Proving the ground-state spin of a dimer of corner-sharing t₂g ions with nine electrons as the crystal field varies

The cluster has six orbitals and nine electrons, with model parameters in eV:
- ion A: orbitals xz, yz and xy at ε = 0, with xz raised by 1; U = 2, J = 0.3
- ion B: orbitals xz, yz and xy at ε = −0.5, with xz raised by 1; U = 2, J = 0.3
Each atom has Σ εᵢnᵢ + U Σ nᵢ↑nᵢ↓, plus Kanamori's (U − 5J/2)nᵢnⱼ − 2J Sᵢ·Sⱼ + J(c†ᵢ↑c†ᵢ↓cⱼ↓cⱼ↑ + h.c.) for each pair of its orbitals. The hopping −t Σσ (c†ᵢσ cⱼσ + h.c.) has t = 0.2 for A(xz)–B(xz) and A(yz)–B(yz).

Let H(λ) be this Hamiltonian with λ eV added to the levels of A(xy) and B(xy). E(S) is the finite model's lowest energy with nine electrons and total spin S. Which spin is lowest at each point of 0 ≤ λ ≤ 3?

Lower bounds are rounded down (after a tiny safety margin that can shift even round values), intervals where the spin is proved are rounded inwards, and those that contain a crossing outwards. Percentages come from the printed intervals.

Values on a grid prove nothing in between, but each E is a minimum of functions linear in λ, and so is concave. It therefore lies above the chord through any two lower bounds, between their points, and below the straight line ⟨H(λ)⟩ of any one trial state, whose slope is that state's occupation of the raised orbitals. The lower bounds below come from verified Cholesky factorizations (the numbers of multiplets are 70 for S = 1/2 and 20 for S = 3/2; 0.1 s in all), and the lines from the lowest state at each point, rounded upwards.

λ | E(1/2) ≥ | line above E(1/2) | E(3/2) ≥ | line above E(3/2)
0 | 21.3566 | 21.3567 + 3.9716λ | 21.5298 | 21.5299 + 4.0001λ
0.5 | 23.0349 | 21.5354 + 2.9993λ | 23.0999 | 21.6001 + 3.0001λ
0.98 | 24.4743 | 21.5365 + 2.9979λ | 24.4898 | 22.5299 + 2.0001λ
1 | 24.5342 | 21.5366 + 2.9977λ | 24.5298 | 22.5299 + 2.0001λ
1.5 | 25.5549 | 22.555 + 2.0001λ | 25.5298 | 22.5299 + 2.0001λ
1.8 | 26.1549 | 22.555 + 2.0001λ | 26.1298 | 22.5299 + 2.0001λ
1.88 | 26.3127 | 24.3225 + 1.0587λ | 26.2898 | 22.5299 + 2.0001λ
3 | 27.4647 | 24.4216 + 1.0145λ | 28.5298 | 22.5299 + 2.0001λ

The lines above E(1/2) from λ = 0 and 0.5 meet at λ ≈ 0.18379, at a height of 22.0866. The rival chord, under E(3/2), is at 22.1069 there and clears both ends too, so S = 1/2 on that whole interval. Between λ = 3 and 1.88, the chord under E(3/2) minus the line 24.4216 + 1.0145λ above E(1/2) goes from 1.0647 to −0.03906, which gives S = 1/2 from 3 down to 1.920. Between λ = 1.88 and 3, the chord under E(1/2) minus the line 22.5299 + 2.0001λ above E(3/2) goes from 0.022612 to −1.0655, which gives S = 3/2 from 1.88 up to 1.9032. The points were chosen one at a time, each near the middle of a long stretch that was still open. Using every interval's chords and the lines from its two ends, they decide this much:

point added | proved | share of the range left open
0 and 3 | S = 1/2 on (0, 0.1) and (2.2, 3) | 70%
1 | S = 1/2 on (0, 0.178) and (1.92, 3); S = 3/2 on (0.997, 1.007) | 58%
1.5 | S = 1/2 on (0, 0.178) and (1.92, 3); S = 3/2 on (0.997, 1.534) | 40%
0.5 | S = 1/2 on (0, 0.967) and (1.92, 3); S = 3/2 on (0.996, 1.534) | 14%
1.8 | S = 1/2 on (0, 0.967) and (1.92, 3); S = 3/2 on (0.996, 1.827) | 4.1%
1.88 | S = 1/2 on (0, 0.967) and (1.905, 3); S = 3/2 on (0.996, 1.903) | 1.0%
0.98 | S = 1/2 on (0, 0.9954) and (1.9045, 3); S = 3/2 on (0.9958, 1.9032) | 0.057%

The doublet and the quartet cross somewhere in 0.9954 ≤ λ ≤ 0.9958. At λ = 1 their lines' slopes are 2.9977 and 2.0001, so raising λ favours the quartet. The quartet and the doublet cross somewhere in 1.9032 ≤ λ ≤ 1.9045. At λ = 1.88 their lines' slopes are 2.0001 and 1.0587, so raising λ favours the doublet.